Sharing the field among bonds: the XYZ model in a field on a tree of six sites

Each site has a spin ½ with Pauli matrices X, Y, Z, and a string is a product of these. Enclose the lowest eigenvalue E₀ of
  (a) H = −4X₁X₂ + Y₁Y₂ + Z₁Z₂ + 4X₂X₃ + Y₂Y₃ − Z₂Z₃ + 4X₃X₄ + Y₃Y₄ − Z₃Z₄ + 4X₃X₅ + Y₃Y₅ − Z₃Z₅ + 4X₃X₆ + Y₃Y₆ − Z₃Z₆ − 3Z₁ − 3Z₂ − 3Z₃ − 4Z₄ − 4Z₅ − 4Z₆
  (b) H = −5X₁X₂ − 2X₂X₃ − Y₂Y₃ − 5X₃X₄ − Y₃Y₄ + Z₃Z₄ − 5X₃X₅ − Y₃Y₅ + Z₃Z₅ − 5X₃X₆ − Z₁ − 8Z₂ − 2Z₃ − Z₄ − Z₅ − 8Z₆
  (c) H = −8X₁X₂ − 3Y₁Y₂ + Z₁Z₂ − 17X₂X₃ − 7Y₂Y₃ + Z₂Z₃ − 8X₃X₄ − 3Y₃Y₄ + Z₃Z₄ − 19X₃X₅ − 9Y₃Y₅ − Z₃Z₅ − 17X₃X₆ − 7Y₃Y₆ + Z₃Z₆ − 6Z₁ − 18Z₂ − 42Z₃ − 6Z₄ − 12Z₅ − 12Z₆

Bounds are rounded outwards (lower ones down, upper ones up). Percentages come from the rounded numbers as printed.

(a) Giving each term its own lowest eigenvalue, E₀ ≥ −51. On one bond, ZZ = q = ±1 is conserved, so YY = −qXX and the second Z is q times the first. That leaves two anticommuting strings, so xXX + yYY + zZZ with fields −b and −b′ has the lowest level qz − √((x − qy)² + (b + qb′)²), listed below for q = 1 and then −1. Each site's field may be divided among its bonds so as to raise the total. Split H into the left sides of
  −4X₁X₂ + Y₁Y₂ + Z₁Z₂ − 3Z₁ − (5/2)Z₂ ≥ min(1 − √(5² + (11/2)²), −1 − √(3² + (1/2)²)) = 1 − √221/2
  4X₂X₃ + Y₂Y₃ − Z₂Z₃ − (1/2)Z₂ − 3Z₃ ≥ min(−1 − √(3² + (7/2)²), 1 − √(5² + (5/2)²)) = −1 − √85/2
  4X₃X₄ + Y₃Y₄ − Z₃Z₄ − 4Z₄ ≥ min(−1 − √(3² + 4²), 1 − √(5² + 4²)) = −6
  4X₃X₅ + Y₃Y₅ − Z₃Z₅ − 4Z₅ ≥ −6
  4X₃X₆ + Y₃Y₆ − Z₃Z₆ − 4Z₆ ≥ −6
So E₀ ≥ −18 − √85/2 − √221/2 ≥ −30.0429.

For an upper bound, take these blocks side by side (unnormalized, with Z = 1 on ↑):
  5|↑↑⟩ − 3|↑↓⟩ − 2|↓↑⟩ + 2|↓↓⟩ on sites 1 and 2, with ⟨Z₁⟩ = 13/21, ⟨X₂⟩ = −19/21, ⟨Y₂⟩ = 0, ⟨Z₂⟩ = ⟨Z₁Z₂⟩ = 8/21, ⟨X₁X₂⟩ = 16/21, ⟨Y₁Y₂⟩ = −4/21
  4|↑↑⟩ − |↑↓⟩ + 2|↓↑⟩ − |↓↓⟩ on sites 3 and 4, with ⟨X₃⟩ = ⟨Z₄⟩ = 9/11, ⟨Y₃⟩ = 0, ⟨Z₃⟩ = ⟨Z₃Z₄⟩ = 6/11, ⟨X₃X₄⟩ = −6/11, ⟨Y₃Y₄⟩ = 2/11
  3|↑⟩ − |↓⟩ on site 5, with ⟨X₅⟩ = −3/5, ⟨Y₅⟩ = 0, ⟨Z₅⟩ = 4/5
  3|↑⟩ − |↓⟩ on site 6, with ⟨X₆⟩ = −3/5, ⟨Y₆⟩ = 0, ⟨Z₆⟩ = 4/5
A term's mean is the product of its parts' means in the blocks. This gives ⟨H⟩ = −4·(16/21) − 4/21 + 8/21 + 4·(−19/21)·(9/11) − (8/21)·(6/11) + 4·(−6/11) + 2/11 − 6/11 + 4·(9/11)·(−3/5) − (6/11)·(4/5) + 4·(9/11)·(−3/5) − (6/11)·(4/5) − 3·(13/21) − 3·(8/21) − 3·(6/11) − 4·(9/11) − 4·(4/5) − 4·(4/5) ≤ −27.6805.

Hence −30.0429 ≤ E₀ ≤ −27.6805, a gap of 8.5% of the trial energy's depth below the spectrum's mean (at 0). Numerically (uncertified) E₀ ≈ −28.5162, so the lower bound has 65% of the slack.

(b) Term by term, E₀ ≥ −48. Split H into the left sides of
  −5X₁X₂ − Z₁ − (9/2)Z₂ ≥ min(−√(5² + (11/2)²), −√(5² + (7/2)²)) = −√221/2
  −2X₂X₃ − Y₂Y₃ − (7/2)Z₂ − (1/2)Z₃ ≥ min(−√(1² + 4²), −√(3² + 3²)) = −3√2
  −5X₃X₄ − Y₃Y₄ + Z₃Z₄ − Z₃ − Z₄ ≥ min(1 − √(4² + 2²), −1 − √(6² + 0²)) = −7
  −5X₃X₅ − Y₃Y₅ + Z₃Z₅ − (1/2)Z₃ − Z₅ ≥ min(1 − √(4² + (3/2)²), −1 − √(6² + (1/2)²)) = −1 − √145/2
  −5X₃X₆ − 8Z₆ ≥ min(−√(5² + 8²), −√(5² + 8²)) = −√89
So E₀ ≥ −8 − 3√2 − √89 − √145/2 − √221/2 ≥ −35.1305.

For an upper bound, take these blocks side by side:
  4|↑↑⟩ + |↑↓⟩ + 2|↓↑⟩ + |↓↓⟩ on sites 1 and 2, with ⟨Z₁⟩ = ⟨X₂⟩ = ⟨X₁X₂⟩ = 6/11, ⟨Y₂⟩ = 0, ⟨Z₂⟩ = 9/11
  3|↑↑↑⟩ + 4|↑↑↓⟩ + 4|↑↓↑⟩ + 4|↑↓↓⟩ + 5|↓↑↑⟩ + 3|↓↑↓⟩ + 3|↓↓↑⟩ + 2|↓↓↓⟩ on sites 3, 4 and 5, with ⟨X₃⟩ = 47/52, ⟨Y₃⟩ = 0, ⟨Z₃⟩ = 5/52, ⟨Z₄⟩ = ⟨Z₅⟩ = 7/52, ⟨X₃X₄⟩ = ⟨X₃X₅⟩ = 49/52, ⟨Y₃Y₄⟩ = ⟨Y₃Y₅⟩ = 15/52, ⟨Z₃Z₄⟩ = ⟨Z₃Z₅⟩ = −7/26
  4|↑⟩ + |↓⟩ on site 6, with ⟨X₆⟩ = 8/17, ⟨Z₆⟩ = 15/17
This gives ⟨H⟩ = −5·(6/11) − 2·(6/11)·(47/52) − 5·(49/52) − 15/52 − 7/26 − 5·(49/52) − 15/52 − 7/26 − 5·(47/52)·(8/17) − 6/11 − 8·(9/11) − 2·(5/52) − 7/52 − 7/52 − 8·(15/17) ≤ −30.9897.

Hence −35.1305 ≤ E₀ ≤ −30.9897, a gap of 13% of the trial energy's depth below the spectrum's mean (at 0). Numerically E₀ ≈ −31.4985, so the lower bound has 88% of the slack.

(c) Term by term, E₀ ≥ −199. Split H into the left sides of
  −8X₁X₂ − 3Y₁Y₂ + Z₁Z₂ − 6Z₁ − 6Z₂ ≥ min(1 − √(5² + 12²), −1 − √(11² + 0²)) = −12
  −17X₂X₃ − 7Y₂Y₃ + Z₂Z₃ − 12Z₂ − 12Z₃ ≥ min(1 − √(10² + 24²), −1 − √(24² + 0²)) = −25
  −8X₃X₄ − 3Y₃Y₄ + Z₃Z₄ − 6Z₃ − 6Z₄ ≥ −12
  −19X₃X₅ − 9Y₃Y₅ − Z₃Z₅ − 12Z₃ − 12Z₅ ≥ min(−1 − √(10² + 24²), 1 − √(28² + 0²)) = −27
  −17X₃X₆ − 7Y₃Y₆ + Z₃Z₆ − 12Z₃ − 12Z₆ ≥ −25
So E₀ ≥ −101.

Both values of q tie on every bond, as these fields are tuned to make a product state exact. With ⟨Z⟩ = 2/3 and ⟨X⟩ = √5/3 on every site, ⟨H⟩ = −69·(5/9) + 3·(4/9) − 96·(2/3) = −101. The bounds meet, so E₀ = −101.